Cutting planes from counting electrons and coupling spins: 6 electrons in 9 orbitals of VH at 1.68 Å

VH, with its nuclei 1.68 Å apart along z. We keep 6 electrons in 9 localized ROHF/def2-SVP orbitals of the quintet, and freeze the other 18. Filled in the mean field: 1 = σ(V–H). Half filled: 2 = s(V), 3 = dxy(V), 4 = dyz(V), 5 = dxz(V). Empty: 6 = σ*(V–H), 7 = outer s(V), 8 = outer hybrid(V), 9 = outer hybrid′(V). Outer orbitals lie beyond the valence shells.

H = Σ h_pq E_pq + ½ Σ (pq|rs)(E_pq E_rs − δ_qr E_ps), where E_pq = a_p†a_q + b_p†b_q, and a and b annihilate up and down electrons. Our bounds are for this finite model, defined by these rounded integrals, with h_pq = h_qp, (pq|rs) = (qp|rs) = (rs|pq) and all others zero. Repulsion integrals under 10 were replaced by their mean field. All energies are in millihartree.
h11 = −2110, h22 = −1679, h33 = −2740, h44 = −2762, h55 = −2762, h66 = −2569, h77 = −984, h88 = −1427, h99 = −1427, h12 = 90, h16 = −216, h17 = 134, h26 = 272, h27 = 267, h49 = 379, h58 = 379, h67 = 8
(11|11) = 518, (11|22) = 227, (11|33) = 319, (11|44) = 335, (11|55) = 335, (11|66) = 358, (11|77) = 163, (11|88) = 264, (11|99) = 264, (22|22) = 281, (22|33) = 339, (22|44) = 341, (22|55) = 341, (22|66) = 333, (22|77) = 179, (22|88) = 318, (22|99) = 318, (33|33) = 732, (33|44) = 674, (33|55) = 674, (33|66) = 621, (33|77) = 202, (33|88) = 462, (33|99) = 462, (44|44) = 729, (44|55) = 673, (44|66) = 646, (44|77) = 204, (44|88) = 460, (44|99) = 488, (55|55) = 729, (55|66) = 646, (55|77) = 204, (55|88) = 488, (55|99) = 460, (66|66) = 646, (66|77) = 200, (66|88) = 447, (66|99) = 447, (77|77) = 143, (77|88) = 193, (77|99) = 193, (88|88) = 416, (88|99) = 378, (99|99) = 416
(12|12) = 19, (16|16) = 44, (26|26) = 26, (27|27) = 20, (28|28) = 46, (29|29) = 46, (34|34) = 28, (35|35) = 28, (36|36) = 28, (38|38) = 11, (39|39) = 11, (45|45) = 28, (46|46) = 18, (49|49) = 96, (56|56) = 18, (58|58) = 96, (89|89) = 19
(11|12) = −71, (11|16) = −53, (11|17) = −21, (11|26) = −11, (11|27) = −22, (11|49) = −25, (11|58) = −25, (22|16) = 26, (22|17) = −17, (22|26) = −15, (22|27) = −48, (22|49) = −19, (22|58) = −19, (22|67) = −10, (33|16) = 77, (33|17) = −31, (33|26) = −80, (33|27) = −76, (33|49) = −154, (33|58) = −154, (44|12) = −12, (44|16) = 82, (44|17) = −33, (44|26) = −79, (44|27) = −77, (44|49) = −170, (44|58) = −153, (55|12) = −12, (55|16) = 82, (55|17) = −33, (55|26) = −79, (55|27) = −77, (55|49) = −153, (55|58) = −170, (66|12) = −21, (66|16) = 71, (66|17) = −31, (66|26) = −72, (66|27) = −73, (66|49) = −141, (66|58) = −141, (66|67) = −11, (77|16) = 10, (77|27) = −16, (88|16) = 48, (88|17) = −24, (88|26) = −33, (88|27) = −65, (88|49) = −64, (88|58) = −62, (88|67) = −13, (99|16) = 48, (99|17) = −24, (99|26) = −33, (99|27) = −65, (99|49) = −62, (99|58) = −64, (99|67) = −13
(12|16) = 17, (16|26) = −18, (16|27) = −13, (16|49) = −27, (16|58) = −27, (24|29) = 13, (25|28) = 13, (26|49) = 34, (26|58) = 34, (28|34) = 10, (28|78) = −18, (29|35) = 10, (29|79) = −18, (36|45) = −13, (45|89) = 14, (49|58) = 78

How far can a lower bound on the energy E of the lowest quintet be raised by linear inequalities that can be derived by hand, with no new matrix conditions? The variational 2-RDM (two-electron reduced density matrix) lower bound, or bootstrap, is a semidefinite program. Its unknowns are the one- and two-body moments (expectation values), and it minimizes ⟨H⟩ under conditions that the true state meets. The moments that it finds, the minimizer, need not be those of any state. They can be taken real, and averaged over spin rotations and the changes of orbitals' signs that leave H unchanged. For an open shell, averaging over rotations makes the program smaller but the bound weaker. We start with the sum rules ⟨N⟩ = 6, ⟨E_pq N⟩ = 6⟨E_pq⟩ and ⟨S²⟩ = 6, and with ⟨O†O⟩ ≥ 0 for every O that removes two electrons (the P condition), adds two (Q) or moves one (G). At each step we try several further conditions, and keep the cheapest that gains at least half as much as the best.

For orbital 1, say, n1 = E11, m1 = 2 − n1, q1 = n1 − 1, S1 is its spin, and z1, s1 and d1 project on zero, single and double occupation. A configuration lists the number of electrons in each orbital. The upper bound comes from a truncated configuration-interaction (CI) trial state, here CISD (up to two electrons moved from 211110000), at −8288.133. Its main configurations, with their weights rounded down, are 211110000 97.4%, 111111000 0.41%, 201111000 0.29%, 201110100 0.26%, 211000011 0.22%, 101111100 0.19%. We build several such states with the help of full CI, which is affordable here, and pick one with a small error. Full CI also guides the search, by showing how much is left to gain. Numbers are computed in floating point unless they are called proved. Proved bounds are rounded outwards. Unproved energies and gains can be off by 1 in their last digit, as we round them so that they add up. Working uses the printed numbers, an expectation value given without working uses the unrounded moments, and a 0 may be a small number rounded.

Step 1. P, Q and G give −8294.639, which leaves a gap of 6.506. We show a few of the moments, rounded, in units of 10⁻⁴. We mostly pick ones that differ a lot from the trial state's, or that a test below depends on.
moment | meaning | trial state | minimizer
d6 | σ*(V–H) doubly occupied | 23 | 70
m1 | holes in σ(V–H) | 150 | 330
n6 | electrons in σ*(V–H) | 212 | 386
m1n6 | holes in σ(V–H) times electrons in σ*(V–H) | 189 | 463
S1·S3 | spin correlation of σ(V–H) and dxy(V) | −8 | 36
S3·S6 | spin correlation of dxy(V) and σ*(V–H) | 28 | 75
E94E85 | electrons from dyz(V) to outer hybrid′(V) and from dxz(V) to outer hybrid(V) | −469 | −768
Against the trial state, the minimizer changes the terms of H that move no electrons by +11.61. Among the others, it saves most on moving two electrons from dyz(V) and dxz(V) to outer hybrid(V) and outer hybrid′(V) (−4.67), then a pair from σ(V–H) to σ*(V–H) (−2.38), then an electron from σ(V–H) to σ*(V–H) (−1.99).

To find the numbered tests, we scan thousands of simple inequalities at the minimizer, and pick a few that it breaks, favouring short ones with a large estimated gain.

(1) The spin of dxy(V) can couple to σ*(V–H) only while that holds one electron, and S3·S6 is −¾ in a singlet and ¼ in a triplet. So S3·S6 ≤ ¼ s6.
⟨¼ s6 − S3·S6⟩ = ¼(246) − 75 = −13.5, which is impossible. The trial state gives 13.1. Mixing in 13.5/26.6 ≈ 51% of the trial state would repair it, so alone it can close at most that much of the gap.

(2) While dxy(V) holds one electron, the other orbitals have spin 3/2 or 5/2, to make 2 in all. Then S3·S = ½(S² + S3² − (S − S3)²) is 3/2 or −1. So S3·S ≤ (3/2) s3.
⟨S3·S⟩ = ⟨¾ s3 + S1·S3 + S2·S3 + S3·S4 + S3·S5 + S3·S6 + S3·S7 + S3·S8 + S3·S9⟩ = ¾(9965) + 36 + 2448 + 2484 + 2484 + 75 + 23 + 9 + 9 ≈ 15042
⟨(3/2) s3 − S3·S⟩ = (3/2)(9965) − 15042 = −94.5, which is impossible. The trial state gives 0.8.

(3) An odd number of electrons in σ(V–H), dxy(V) and σ*(V–H) leaves a net spin. With Y = m1 + q3 − n6 and T = S1 − S3 + S6, Y + 2Tz is odd, so its square is at least 1, and averaging over rotations gives 3Y² + 4T² ≥ 3.
⟨Y²⟩ = ⟨1 + m1 + n6 + 2 z1 − s3 + 2 d6 + 2 m1q3 − 2 m1n6 − 2 q3n6⟩ = 10000 + 330 + 386 + 2(83) − 9965 + 2(70) + 2(−67) − 2(463) − 2(−63) = 123
⟨T²⟩ = ⟨¾ s1 + ¾ s3 + ¾ s6 − 2 S1·S3 + 2 S1·S6 − 2 S3·S6⟩ = ¾(165) + ¾(9965) + ¾(246) − 2(36) + 2(−113) − 2(75) = 7334
⟨3Y² + 4T² − 3⟩ = 3(123) + 4(7334) − 30000 = −295, which is impossible. The trial state gives 367. So alone it can close at most 295/662 ≈ 45% of the gap.

A condition's cost is its number of Lagrange multipliers: one for an equation or inequality, and r(r + 1)/2 for each spin block with r rows, which makes 10044 for P, Q and G. Its gain is the rise in the bound when we add it and solve again.
condition | cost | gain
(1) alone | 1 | 0.035
(2) alone | 1 | 0.340
(3) alone | 1 | 0.047
(1), (2) and (3) | 3 | 0.343
(2) for every choice of orbitals | 9 | 0.340
(1) for every choice of orbitals | 72 | 0.036
(3) for every choice of orbitals | 252 | 0.047
We keep (2) alone, and the gap falls to 6.166.

Step 2.
moment | meaning | trial state | minimizer
m1 | holes in σ(V–H) | 150 | 335
n6 | electrons in σ*(V–H) | 212 | 375
m1q3 | holes in σ(V–H) times excess electrons in dxy(V) | 0 | −109
S1·S6 | spin correlation of σ(V–H) and σ*(V–H) | −64 | −109
E94E85 | electrons from dyz(V) to outer hybrid′(V) and from dxz(V) to outer hybrid(V) | −469 | −756

(4) Let T = S1 + S6, the spin of σ(V–H) and σ*(V–H), and R = S − T. They must couple to spin 2, so T·S = ½(S² + T² − R²) is 0 if T² = 0, and otherwise has these ranges: T² = ¾, −1 to 3/2; T² = 2, −2 to 3. So 2 T² − T·S ≥ 0.
⟨T²⟩ = ⟨¾ s1 + ¾ s6 + 2 S1·S6⟩ = ¾(178) + ¾(247) + 2(−109) ≈ 101
⟨T·R⟩ = ⟨S1·S2 + S1·S3 + S1·S4 + S1·S5 + S1·S7 + S1·S8 + S1·S9 + S2·S6 + S3·S6 + S4·S6 + S5·S6 + S6·S7 + S6·S8 + S6·S9⟩ = 7 + 14 + 23 + 23 + (−2) + (−16) + (−16) + 24 + 66 + 52 + 52 + 0 + 6 + 6 = 239
With T·S = T² + T·R, ⟨2 T² − T·S⟩ = ⟨T² − T·R⟩ = 101 − 239 = −138, which is impossible. The trial state gives 11.

(5) An odd number of electrons in σ(V–H) and outer hybrid(V) leaves a net spin. With Y = m1 + 2 q3 + n8 − 1 and T = S1 + S8, Y + 2Tz is odd, so 3Y² + 4T² ≥ 3.
⟨Y²⟩ = ⟨5 − m1 − 4 q3 − n8 + 2 z1 − 4 s3 + 2 d8 + 4 m1q3 + 2 m1n8 + 4 q3n8⟩ = 50000 − 335 − 4(−38) − 80 + 2(78) − 4(9961) + 2(1) + 4(−109) + 2(69) + 4(−40) = 9593
⟨T²⟩ = ⟨¾ s1 + ¾ s8 + 2 S1·S8⟩ = ¾(178) + ¾(79) + 2(−16) ≈ 161
⟨3Y² + 4T² − 3⟩ = 3(9593) + 4(161) − 30000 = −577, which is impossible. The trial state gives 81.

(6) X = m1 + 2 q3 − q2 − n7 takes integer values, so X² ≥ X.
⟨X⟩ = ⟨m1 + 2 q3 − q2 − n7⟩ = 335 + 2(−38) − (−179) − 100 = 338
⟨X²⟩ = ⟨5 + m1 + n7 + 2 z1 − s2 − 4 s3 + 2 d7 − 2 m1q2 + 4 m1q3 − 2 m1n7 − 4 q2q3 + 2 q2n7 − 4 q3n7⟩ = 50000 + 335 + 100 + 2(78) − 9801 − 4(9961) + 2(1) − 2(−8) + 4(−109) − 2(84) − 4(22) + 2(−82) − 4(−17) = 176
⟨½X(X − 1)⟩ = ½(176) − ½(338) = −81, which is impossible. The trial state gives 23.1. So alone it can close at most 81/104.1 ≈ 78% of the gap.

A triangle inequality says that the probabilities of an occupation pattern on three spin orbitals and of its opposite have a nonnegative sum.
condition | cost | gain
(4) alone | 1 | 0.144
(5) alone | 1 | 0.070
(6) alone | 1 | 0.076
(3) alone | 1 | 0.000
(4), (5) and (6) | 3 | 0.194
(4) for every choice of orbitals | 36 | 0.468
(3) for every choice of orbitals | 252 | 0.000
all triangle inequalities | 1632 | 0.034
We keep (4) for every choice of orbitals, and the gap falls to 5.698.

Step 3.
moment | meaning | trial state | minimizer
m1 | holes in σ(V–H) | 150 | 348
n6 | electrons in σ*(V–H) | 212 | 359
m1n7 | holes in σ(V–H) times electrons in outer s(V) | 21 | 80
m1q3 | holes in σ(V–H) times excess electrons in dxy(V) | 0 | −88
E94E85 | electrons from dyz(V) to outer hybrid′(V) and from dxz(V) to outer hybrid(V) | −469 | −748

(7) X = m1 + q3 − q2 − n7 takes integer values, so X² ≥ X.
⟨X⟩ = ⟨m1 + q3 − q2 − n7⟩ = 348 + (−31) − (−177) − 96 = 398
⟨X²⟩ = ⟨2 + m1 + n7 + 2 z1 − s2 − s3 + 2 d7 − 2 m1q2 + 2 m1q3 − 2 m1n7 − 2 q2q3 + 2 q2n7 − 2 q3n7⟩ = 20000 + 348 + 96 + 2(69) − 9809 − 9969 + 2(1) − 2(−3) + 2(−88) − 2(80) − 2(19) + 2(−80) − 2(−12) = 302
⟨½X(X − 1)⟩ = ½(302) − ½(398) = −48, which is impossible. The trial state gives 23.1. So alone it can close at most 48/71.1 ≈ 68% of the gap.

(8) An odd number of electrons in σ(V–H) and outer hybrid′(V) leaves a net spin. With Y = m1 + 2 q3 + n9 − 1 and T = S1 + S9, Y + 2Tz is odd, so 3Y² + 4T² ≥ 3.
⟨Y²⟩ = ⟨5 − m1 − 4 q3 − n9 + 2 z1 − 4 s3 + 2 d9 + 4 m1q3 + 2 m1n9 + 4 q3n9⟩ = 50000 − 348 − 4(−31) − 79 + 2(69) − 4(9969) + 2(0) + 4(−88) + 2(67) + 4(−38) = 9589
⟨T²⟩ = ⟨¾ s1 + ¾ s9 + 2 S1·S9⟩ = ¾(210) + ¾(78) + 2(−13) = 190
⟨3Y² + 4T² − 3⟩ = 3(9589) + 4(190) − 30000 = −473, which is impossible. The trial state gives 81. So alone it can close at most 473/554 ≈ 85% of the gap.

condition | cost | gain
(7) alone | 1 | 0.060
(8) alone | 1 | 0.046
(6) alone | 1 | 0.061
(5) alone | 1 | 0.046
We keep (6) alone, and the gap falls to 5.637.

One more scan finds no promising inequality that differs much from the earlier tests, so we stop.

Erdahl's T1 condition is ⟨O†O + OO†⟩ ≥ 0 for any sum O of products of three annihilators. The three-body terms cancel. T2 is like T1, but for products of a creator followed by two annihilators. T2′ extends T2 by letting each of its two squares add its own single annihilators, on any of the same orbitals, to O.
These three additions cost 38, and close 13% of the gap. Leaving out each addition in turn would lose 0.477, 0.453 and 0.061. For comparison, P, Q and G would leave 4.961 with all of T1 at a cost of 32490, or 0.899 with all of T2′ at a cost of 332028. On top of all of T2′, our inequalities would add next to nothing.

For the member of the multiplet with Sz = S, which S₊ annihilates, instead of the average over rotations, P, Q and G alone would cost 29151 and leave an energy gap of 1.290.

For the conditions that we kept, the Lagrange multipliers write H as a constant plus terms with nonnegative expectation values (a sum-of-squares certificate, too long to print). Rounding them and the trial state, checking in exact arithmetic and rounding the result outwards proves −8293.770 ≤ E ≤ −8288.132.
Evaluating the certificate in the trial state shows where the remaining gap is, rounded so as to add up: 0.902 in P, 0.340 in Q, 4.317 in G, 0.005 in (2), 0.046 in (4) for every choice of orbitals and 0.027 in (6). Full CI gives −8288.759, so 0.626 of the gap is the trial state's own error.